Ground-state energy of soft matter in 6 dimensions with the dome-shaped repulsion max(0, 1 − (r/1.5)²)³

Identical classical particles lie in 6 dimensions at mean density 1, with the pair energy v(r) = max(0, 1 − (r/1.5)²)³. They may coincide. Bound e₀, the infimum of the energy per particle e over all periodic configurations, with any cell and any number of particles in it.

Bounds are rounded outwards (lower ones down, upper ones up). Unless stated otherwise, gaps come from the printed bounds.

Poisson summation gives, for any smooth and rapidly falling radial h,
e = [ĥ(0) − h(0)]/2 + ½ Σ n (v − h)(r) + ½ Σ m ĥ(k),
where n is the mean number of partners at distance r, m ≥ 0 is the Bragg intensity at |k| > 0 (1 for each reciprocal vector of a lattice), and transforms use exp(−2πik·x). The first term is Cohn and Kumar's bound if h ≤ v and ĥ ≥ 0. Numerically v̂(0) = 2.943, and v̂ dips to −0.015 at k = 1.18, so h = v isn't allowed. The E₆* crystal has its first Bragg shell at 1.290, and putting that at the dip would take (1.290/1.18)⁶ = 1.7 particles per site.

The best trial crystal from a wider scan, and four of its rivals, with each pair on a site costing v(0) = 1. Both v and e use the unrounded r, and e covers all shells, with the tail bounded.
crystal | per site | first three r (n) on other sites | v(r) | e, at most
E₆ | 2 | 1.449 (144), 2.049 (540), 2.509 (1440) | 0.000307, 0, 0 | 0.523
E₆* | 2 | 1.42 (108), 1.74 (144), 2.246 (864) | 0.00110, 0, 0 | 0.560
D₆ | 2 | 1.414 (120), 2 (504), 2.449 (1088) | 0.00137, 0, 0 | 0.583
E₆ | 1 | 1.29 (72), 1.825 (270), 2.235 (720) | 0.0175, 0, 0 | 0.632
D₆⁺ | 1 | 1.225 (32), 1.414 (60), 1.871 (192) | 0.0370, 0.00137, 0 | 0.634
Thick alternating slabs of two crystals do better: E₆ with 2 per site (volume 0.89 per particle, e ≤ 0.5787) and E₆ with 1 per site (volume 1.32 per particle, e ≤ 0.2395). The lever rule gives them 32/43 and 11/43 of the particles, so e₀ ≤ 0.492.

A certificate of degree 3. With x = 0.8πr² and y = πk²/0.8, the transform takes x, x², x³ times e⁻ˣ to 3 − y, 12 − 8y + y², 60 − 60y + 15y² − y³ times 0.8^(−3) e⁻ʸ. So
h = (0.993 + 0.132x + 0.0339x² − 0.0182x³) e⁻ˣ has
ĥ = 0.8^(−3) (0.7038 + 0.6888y − 0.2391y² + 0.0182y³) e⁻ʸ.
Interval arithmetic proves h ≤ v and ĥ ≥ 0. It's nearly tight at r = 0 (v = 1.000, h = 0.9930), r = 1.41 (v = 0.001577, h = 0.001545) and k = 1.36 (ĥ = 9.1×10⁻⁵). With ĥ(0) = 1.3746 it gives e₀ ≥ 0.19.

Higher degrees, verified in the same way, with the best of five widths. Gaps are relative to the upper bound. The shells (uncertified) are the first with a weight over 0.001 in the relaxed optimum, the cheapest n, m ≥ 0 that obey Poisson's formula to that degree. No configuration need have them.
degree | x/πr² | r (n) | k (m) | lower bound | gap | seconds (for that width)
3 | 0.8 | 0 (0.16), 1.408 (146) | 1.363 (154) | 0.200 | 59% | 0.07
7 | 0.8 | 0 (0.42), 1.403 (128), 2.138 (1026) | 1.249 (90.9), 1.921 (846) | 0.335 | 32% | 0.06
15 | 1.2 | 0 (0.47), 1.403 (126), 2.077 (716) | 1.233 (85.5), 1.825 (482) | 0.359 | 27% | 0.08
27 | 1.2 | 0 (0.48), 1.403 (126), 2.072 (690) | 1.233 (85.3), 1.82 (468) | 0.360 | 27% | 0.1
41 | 2 | 0 (0.47), 1.403 (126), 2.072 (689) | 1.233 (85.3), 1.82 (467) | 0.360 | 27% | 0.3
So 0.360 ≤ e₀ ≤ 0.492.

The gap, from unrounded values, shell by shell in the best trial state (within a slab, m is multiplied by its density):
crystal, per site | shell | n or m | share of gap
E₆, 2 | r = 0 | 1 | under 0.1%
E₆, 2 | r = 1.421 | 144 | 3.3%
E₆, 2 | k = 1.149 | 60.7 | 30.2%
E₆, 2 | k = 1.408 | 80.9 | 25.3%
E₆, 1 | r = 1.352 | 72 | 6.1%
E₆, 1 | r = 1.911 | 270 | 3.9%
E₆, 1 | k = 1.208 | 40.9 | 0.4%
E₆, 1 | k = 1.48 | 54.5 | 5.4%
The density difference between the slabs, which is intensity near k = 0, supplies 19.6%. Farther shells supply 5.8%.

The last h also proves e₀ ≥ 0.86ρ − 0.5 at every density ρ. If no two particles are closer than r₀, h ≤ v is only needed beyond it, and degree 41 gives e ≥ 0.381 for r₀ = 0.3, e ≥ 0.416 for r₀ = 0.5 and e ≥ 0.454 for r₀ = 0.7. That isn't enough to prove that particles must cluster.